Grand potential of free fermions on the triangular lattice with two types of bond at T = 1

The infinite triangular lattice has sites A and B in each cell (r₁,r₂). With a bare letter meaning cell 0, the bonds of type 1 are the translates of A–A(0,1), A–B, A–B(−1,0), A–B(0,−1) and A–B(−1,−1); those of type 2 are the translates of B–B(0,1). Spinless fermions hop with the one-particle matrix h, whose elements are −1 on type 1 and −2 on type 2, with site energies −1 on A and 1 on B measured from the chemical potential. With Boltzmann's constant 1, bound W = −T ln 2 − Ω, where Ω is the grand potential per site.

Bounds are rounded outwards (lower ones down, upper ones up), and the gaps between them come from the printed numbers. The factor by which the site weights grow is rounded up to a multiple of 1/2.

Over h's eigenvalues ε, Ω = ⟨ε⟩/2 − T⟨ln 2cosh(ε/2T)⟩. So W is the mean of g(x) = ln cosh((1/2)√x) over the spectrum of x = h². As a sum of T ln(1 + x/ν²) over Matsubara frequencies ν, g has derivatives of alternating sign. The absolute entries of h map the site weights (3, 4) to (25, 32), at most 17/2 times as much, so x ≤ 289/4.

Summing the squares in a row of hᵏ gives the diagonal of h²ᵏ.
At A, h²: 7×1² = 7; h⁴: 7² + 2×4² + 8×3² + 2×2² + 6×1² = 167; h⁶: 27² + 2×24² + 4×23² + 2×11² + 2×10² + 8×9² + 4×7² + 4×4² + 4×3² + 6×1² = 5389; h⁸: 167² + 2×126² + 4×111² + 4×99² + 2×80² + 2×68² + 4×59² + 4×30² + 4×27² + 2×26² + 4×24² + 4×18² + 4×15² + 4×11² + 6×6² + 4×4² + 6×1² = 197239.
At B, h²: 2×2² + 5×1² = 13; h⁴: 13² + 2×4² + 8×3² + 4×2² + 4×1² = 293; h⁶: 2×48² + 4×23² + 9×9² + 4×8² + 4×7² + 4×5² + 4×3² + 2×2² + 4×1² = 8053; h⁸: 293² + 2×146² + 4×111² + 4×99² + 2×80² + 4×53² + 4×30² + 4×27² + 4×24² + 4×18² + 4×17² + 2×16² + 4×15² + 8×6² + 4×4² + 2×2² + 4×1² = 254053.

For k = 0, 1, …, the moments mₖ = ⟨xᵏ⟩ begin 1, 10, 230, 6721, 225646, 8325675, 327793757, 13490531624. The means of (289/4 − x)xᵏ begin 249/4, 985/2, 19793/2, 1039785/4, 15954497/2, 1094945047/4.

A Gauss, Radau or Lobatto rule replaces the spectrum by a few weighted nodes with the same moments up to order K, fixing none, one or both ends of x's range as nodes. The others are the roots of a polynomial that is orthogonal under the weight which vanishes at those ends. The rule integrates a Hermite interpolant of g, whose remainder has one sign, so rules with a node at 0 give lower bounds and the others upper bounds.
K = 1: Lobatto gives (249/289) g(0) + (40/289) g(289/4), so W ≥ 0.492.
   Gauss gives g(10), so W ≤ 0.930.
K = 2: Radau gives (13/23) g(0) + (10/23) g(23), so W ≥ 0.744.
   Radau gives 0.9675 g(1970/249) + 0.03246 g(289/4) ≈ 0.7465 + 0.1155, so W ≤ 0.862.
K = 3: Lobatto gives 0.5224 g(0) + 0.4699 g(20.09) + 0.007711 g(289/4) ≈ 0 + 0.733 + 0.027, so W ≥ 0.760.
   Gauss, from the roots of 130x² − 4421x + 14310, gives 0.7617 g(3.623) + 0.2383 g(30.38) ≈ 0.303 + 0.493, so W ≤ 0.796.
K = 4: Radau, from the roots of 14310x² − 710630x + 6726739, gives 0.4329 g(0) + 0.4522 g(12.73) + 0.11491 g(36.931) ≈ 0 + 0.5058 + 0.2698, so W ≥ 0.775.
   Radau, from the roots of x² − 30.2747x + 80.5428, gives 0.7153 g(2.947) + 0.28216 g(27.327) + 0.002504 g(289/4) ≈ 0.2364 + 0.5434 + 0.0089, so W ≤ 0.789.
K = 5: Lobatto, from the roots of x² − 45.0834x + 378.116, gives 0.4111 g(0) + 0.43938 g(11.139) + 0.14874 g(33.944) + 0.0007862 g(289/4) ≈ 0 + 0.4440 + 0.3306 + 0.0028, so W ≥ 0.7774.
   Gauss, from the roots of 2911739x³ − 180934294x² + 2604509489x − 4000005089, gives 0.6044 g(1.740) + 0.3332 g(19.13) + 0.06239 g(41.27) ≈ 0.1229 + 0.5019 + 0.1573, so W ≤ 0.7821.

Gaps are relative to the last row's midpoint, W ≈ 0.780, and some odd K are skipped.
K | W ≥ | W ≤ | gap/W
6 | 0.7798 | 0.7815 | 0.22%
7 | 0.78008 | 0.78067 | 0.076%
8 | 0.78035 | 0.78059 | 0.031%
10 | 0.780437 | 0.780470 | 0.0042%
12 | 0.7804481 | 0.7804529 | 0.00062%
14 | 0.78044984 | 0.78045057 | 9.4×10⁻⁵%
These rules and 20 exact moments took 0.1 s. The high-temperature series begins 5/4 − 115/96 + 6721/2880 − 1917991/322560 ≈ −3.560, with growing terms from the second on. Over a range of T, K = 8 gives:
T | W ≥ | W ≤
4 | 0.295754 | 0.295755
2 | 0.521022 | 0.521024
1 | 0.78035 | 0.78059
1/2 | 0.9847 | 0.9912
1/4 | 1.105 | 1.135

The derivatives of ½√x tanh(√x/2T) and of √x alternate too. At K = 14, the first gives the energy −1.1321029 ≤ ⟨H − μN⟩ ≤ −1.1320937 per site, hence for the entropy s = (⟨H − μN⟩ − Ω)/T, 0.3414941 ≤ s ≤ 0.3415041. The second gives −1.291 ≤ Ω ≤ −1.261 at T = 0.